The bottom of a frustrated band on an infinite decorated chain of four sites per cell

The operator cᵢ† puts a particle on site i. H is the sum of h over all shifts of the site numbers by multiples of 4. Enclose the lowest one-particle energy E₀ for
  (a) h = (c₁†c₄ − c₂†c₄ + c₂†c₇ + c₃†c₄ − c₃†c₅ + c₃†c₇ + c₃†c₈ − c₄†c₇ + h.c.) − c₁†c₁ − c₂†c₂ − c₄†c₄
  (b) h = (−2c₁†c₄ + 2c₂†c₄ − 2c₂†c₇ + 2c₃†c₄ + c₃†c₅ + c₃†c₇ − 2c₃†c₈ + c₄†c₇ + h.c.) + 2c₁†c₁ + 2c₂†c₂
  (c) h = (−c₁†c₄ − 2c₂†c₄ + c₂†c₇ − c₃†c₄ + c₃†c₅ − 2c₃†c₇ + c₃†c₈ − 2c₄†c₇ + h.c.) + 2c₁†c₁ + 2c₄†c₄
  (d) h = (2c₁†c₄ − c₂†c₄ − c₂†c₇ − c₃†c₄ − c₃†c₅ − c₃†c₇ + 2c₃†c₈ + 2c₄†c₇ + h.c.) − c₂†c₂ − c₃†c₃ + c₄†c₄

Bounds, including intermediate ones, are rounded outwards (lower ones down, upper ones up). Percentages come from the rounded numbers as printed.

(a) For amplitudes that gain a phase z = exp(ik) per cell, H becomes
  [−1, 0, −z⁻¹, 1]
  [0, −1, z, −1]
  [−z, z⁻¹, z + z⁻¹, 1 + z − z⁻¹]
  [1, −1, 1 + z⁻¹ − z, −1]
Making every hopping negative can only lower E₀, as replacing ψ by |ψ| shows. The least ratio Hψ/ψ of any positive ψ is then a lower bound (Barta). With all hoppings negative and z = 1, (3, 3, 7, 6) goes to (−16, −16, −38, −33), so E₀ ≥ −11/2 = −5.5.

With the true signs, and x = cos k in [−1, 1], the leading minors of H + 3.7 are
  2.7
  7.29
  14.58x + 21.573 ≥ 6.993, least at x = −1
  25.16x² + 17.766x + 5.8171 ≥ 2.6808, least at x ≈ −0.353
The last is never negative and the others are positive, so by Sylvester's criterion E₀ ≥ −3.7. But det(H + 3.6) = 23.04x² + 14.352x + 1.2336 is −0.9984 at x = −0.3, so a level lies below −3.6.

Hence −3.7 ≤ E₀ ≤ −3.6, a gap of 3.5% of the upper bound's depth below the spectrum's mean (at −3/4). Numerically (uncertified) E₀ ≈ −3.6290, so the lower bound has 71% of the slack.

(b) Now H(z) is
  [2, 0, z⁻¹, −2]
  [0, 2, −2z, 2]
  [z, −2z⁻¹, z + z⁻¹, 2 − 2z + z⁻¹]
  [−2, 2, 2 − 2z⁻¹ + z, 0]
With all hoppings negative and z = 1, (2, 3, 7, 6) goes to (−15, −20, −52, −45), so E₀ ≥ −15/2 = −7.5.

With the true signs, the leading minors of H + 5 are
  7
  49
  98x + 210 ≥ 112, least at x = −1
  528x² + 406x + 85 ≥ 6.9526, least at x ≈ −0.384
So E₀ ≥ −5. But det(H + 4.9) = 514.48x² + 381.018x + 37.8561 is −32.2343 at x = −0.4, so a level lies below −4.9.

Hence −5 ≤ E₀ ≤ −4.9, a gap of 1.7% of the upper bound's depth below the spectrum's mean (at 1). Numerically E₀ ≈ −4.9830, so the upper bound has 83% of the slack.

(c) Now H(z) is
  [2, 0, z⁻¹, −1]
  [0, 0, z, −2]
  [z, z⁻¹, −2z − 2z⁻¹, −1 + z − 2z⁻¹]
  [−1, −2, −1 + z⁻¹ − 2z, 2]
With all hoppings negative and z = 1, (2, 3, 9, 5) goes to (−10, −19, −61, −34), so E₀ ≥ −34/5 = −6.8.

With the true signs, the leading minors of H + 4.8 are
  6.8
  32.64
  −130.56x + 145.072 ≥ 14.512, least at x = 1
  237.12x² − 788.288x + 568.2896 ≥ 17.1216, least at x = 1
So E₀ ≥ −4.8. But det(H + 4.7) = 227.92x² − 744.712x + 513.4901 is −3.3019 at x = 1, so a level lies below −4.7.

Hence −4.8 ≤ E₀ ≤ −4.7, a gap of 1.8% of the upper bound's depth below the spectrum's mean (at 1). Numerically E₀ ≈ −4.7169, so the lower bound has 83% of the slack.

(d) Now H(z) is
  [0, 0, −z⁻¹, 2]
  [0, −1, −z, −1]
  [−z, −z⁻¹, −1 − z − z⁻¹, −1 + 2z + 2z⁻¹]
  [2, −1, −1 + 2z⁻¹ + 2z, 1]
With all hoppings negative and z = 1, (3, 3, 8, 6) goes to (−20, −17, −60, −43), so E₀ ≥ −15/2 = −7.5.

With the true signs, the leading minors of H + 5.3 are
  5.3
  22.79
  −45.58x + 88.397 ≥ 42.817, least at x = 1
  −383.04x² − 53.234x + 438.3611 ≥ 2.0871, least at x = 1
So E₀ ≥ −5.3. But det(H + 5.2) = −367.04x² − 45.696x + 397.1936 is −15.5424 at x = 1, so a level lies below −5.2.

Hence −5.3 ≤ E₀ ≤ −5.2, a gap of 2.0% of the upper bound's depth below the spectrum's mean (at −1/4). Numerically E₀ ≈ −5.2887, so the upper bound has 89% of the slack.